Beyond T2 with three-electron density matrices: HBCH⁻ with B–C at 1.9 Å, (8e, 8o)

The model geometry is linear, with these bond lengths in Å: B–C 1.33; B–H1 1.20; C–H2 1.08. From there B–C is set to 1.9 Å, the pieces moving rigidly. H is the Coulomb Hamiltonian of 8 electrons in the 8 natural orbitals of a ¹A₁ CASSCF/cc-pVDZ solution, with 3 inner orbitals (3 a₁) kept full. This finite model is defined by its integrals in double precision, and its lower bounds say nothing about the continuum.

Orbitals (C2v labels; main atomic weights):
1 (a₁): σ(C–H2); H2 1s 45%, C 2s 32%
2 (a₁): σ(B–C); C 2p 29%, C 2s 28%, B 2p 22%
3 (b₁), 4 (b₂): π(B–C); C 2p 57%, B 2p 41%
5 (b₁), 6 (b₂): π*(B–C); B 2p 55%, C 2p 43%
7 (a₁): σ*(B–C); B 2s 34%, C 2s 30%, B 2p 18%
8 (a₁): σ*(C–H2); H2 1s 49%, C 2p 37%

The determinant Φ with occupations |22220000⟩ lies at −63.3914 hartree. E is H's lowest singlet eigenvalue, in millihartree (mEh) from there, and −E will be called the correlation energy. How much of the gap that the two-electron conditions leave do the four three-electron conditions close, and which of them matter?

Energy bounds are rounded outwards (lower ones down, upper ones up). The gaps and percentages that follow come from the printed numbers, except the last sentence's shares, which are rounded to add up to 100%.

⟨H⟩ is linear in the one- and two-electron density matrices (the moments), so its minimum under conditions that every state obeys is a lower bound, here certified in interval arithmetic. The minimizing moments are called the optimum. With annihilators a, occupations n = a†a and their total N, ⟨B†B⟩ ≥ 0 for any linear combination B of monomials aa (D), a†a† (Q) or a†a (G). For aaa (T1) or a†aa (T2), the three-electron terms cancel in ⟨B†B + BB†⟩ ≥ 0. The moments are spin-invariant, and obey the sum rules ⟨X(N − 8)⟩ = ⟨XS_z⟩ = 0 for X = 1 or a†a.

Full CI (492 ¹A₁ functions) gives a state Ψ with the leading weights |22220000⟩ 0.774, |22022000⟩ 0.048, |22200200⟩ 0.048, |22111100⟩ 0.042, |21121010⟩ 0.020, |21210110⟩ 0.020. Ψ proves E ≤ −186.265 and is numerically exact, so a lower bound's gap to that is its own slack. With two-electron moments alone:
conditions | E ≥ | gap | gap over −E | seconds
DQG | −209.4 | 23.135 | 12% | 0.2
DQG+T1 | −197.49 | 11.225 | 6.0% | 0.4
DQG+T1+T2 | −189.29 | 3.025 | 1.6% | 2.3

T1 and T2 each ask only that a sum of two squares be positive. With three-electron moments as further unknowns, each square can be held positive alone: ⟨B†B⟩ ≥ 0 for B of type aaa (D3) and a†a†a† (Q3), which add up to T1, and a†aa (E3) and a†a†a (F3), which add up to T2. The sum rules, now also with X = a†a†aa, tie the 56 electron triples to the 28 pairs. The unknowns grow from 352 to 4,488, and the new conditions are matrices of these sizes, by spatial symmetry.
operators | a₁ | a₂ | b₁ | b₂
D3, Q3, spin 1/2 | 52 | 32 | 42 | 42
D3, Q3, spin 3/2 | 12 | 16 | 14 | 14
E3, F3, spin 1/2 | 160 | 96 | 128 | 128
E3, F3, spin 3/2 | 64 | 48 | 56 | 56

Each line below adds some of them to DQG+T1+T2. An eigenvalue is the least value of a condition's mean square over B with coefficients of norm 1, and the last column has those below −10⁻⁵ of the conditions left out, at the optimum found. That optimum is uncertified. Its three-electron moments do not enter ⟨H⟩ and need not be unique, so one violated inequality can sometimes be mended at no cost, even where the whole condition cannot.
added | E ≥ | gap over −E | share of the DQG+T1+T2 gap closed | seconds | eigenvalues
D3 and Q3 | −189.28 | 1.6% | 0.3% | 56 | E3 −0.017, F3 −0.018
E3 | −187.215 | 0.51% | 69% | 65 | D3 −0.00010, Q3 −0.00093, F3 −0.0018
F3 | −187.110 | 0.45% | 72% | 68 | D3 −0.0015, Q3 −0.00009, E3 −0.0024
E3 and F3 | −186.750 | 0.26% | 84% | 71 | D3 −0.00007, Q3 −0.00007
all four | −186.746 | 0.26% | 84% | 71 | –

With D3 and Q3, the optimum violates F3, for example on orbitals 2 [σ(B–C)], 3 [π(B–C)] and 5 [π*(B–C)]. Take B₁ = a†₂↑a†₅↑a₃↓ and B₂ = a†₂↑a†₃↑a₅↓.
rounded mean of | Ψ | optimum
B₁†B₁ = (1−n₂↑)n₃↓(1−n₅↑) = n₃↓ − n₂↑n₃↓ − n₃↓n₅↑ + n₂↑n₃↓n₅↑ | 0.0213 | 0.0234
B₂†B₂ = (1−n₂↑)(1−n₃↑)n₅↓ | 0.0041 | 0.0019
B₁†B₂ = −(1−n₂↑)a†₃↑a†₃↓a₅↓a₅↑ | 0.0087 | 0.0076
In the last column the cross term's size exceeds the Cauchy–Schwarz limit √(0.0234×0.0019) = 0.0067. For B = B₁ − 3B₂, ⟨B†B⟩ = 0.0234 + 9×0.0019 − 6×0.0076 = −0.0051, against 0.0060 in Ψ. T2 lets this pass, because the optimum's ⟨BB†⟩ is about 6.4, which makes up for it. Imposing this 2×2 block alone gains next to nothing.

With F3, the optimum violates E3, for example on orbitals 1 [σ(C–H2)], 2 [σ(B–C)], 7 [σ*(B–C)] and 8 [σ*(C–H2)]. Take B₁ = a†₈↓a₂↑a₁↑ and B₂ = a†₈↓a₈↑a₇↑.
rounded mean of | Ψ | optimum
B₁†B₁ = n₁↑n₂↑(1−n₈↓) = n₁↑n₂↑ − n₁↑n₂↑n₈↓ | 0.949007 | 0.947968
B₂†B₂ = n₇↑n₈↑(1−n₈↓) | 0.000448 | 0.000287
B₁†B₂ = (1−n₈↓)a†₁↑a†₂↑a₈↑a₇↑ | −0.016913 | −0.017332
In the last column the cross term's size exceeds the Cauchy–Schwarz limit √(0.947968×0.000287) = 0.016494. For B = B₁ + 46B₂, ⟨B†B⟩ = 0.947968 + 2116×0.000287 − 92×0.017332 = −0.039284, against 0.340979 in Ψ. T2 lets this pass, because the optimum's ⟨BB†⟩ is about 6.1, which makes up for it. Imposing this 2×2 block alone gains next to nothing.

The optima can be compared with Ψ. In this selection, n with no arrow counts both spins, and S is an orbital's spin.
rounded mean of | Ψ | all four | DQG+T1+T2 | DQG
n₁ | 1.977 | 1.976 | 1.976 | 1.967
n₂ | 1.923 | 1.922 | 1.920 | 1.915
n₃, n₄ | 1.800 | 1.798 | 1.793 | 1.793
n₅, n₆ | 0.197 | 0.199 | 0.204 | 0.202
n₇ | 0.085 | 0.086 | 0.089 | 0.098
n₈ | 0.021 | 0.021 | 0.021 | 0.030
a†₅↑a†₅↓a₃↓a₃↑ | −0.228 | −0.228 | −0.229 | −0.224
a†₇↑a†₇↓a₂↓a₂↑ | −0.105 | −0.106 | −0.106 | −0.111
a†₈↑a†₈↓a₁↓a₁↑ | −0.071 | −0.072 | −0.072 | −0.090
S₃·S₄ | −0.032 | −0.032 | −0.036 | −0.034
S₅·S₇ | −0.017 | −0.017 | −0.018 | −0.016

So −186.746 ≤ E ≤ −186.265. The three-electron conditions divide the gap by about 3.025/0.481 = 6.3, for 31 times the run time. What is left is the sum of the certificate's squares in Ψ. In the one found, before rounding, F3 holds 49%, E3 holds 47%, D3 holds 3% and the others 1%.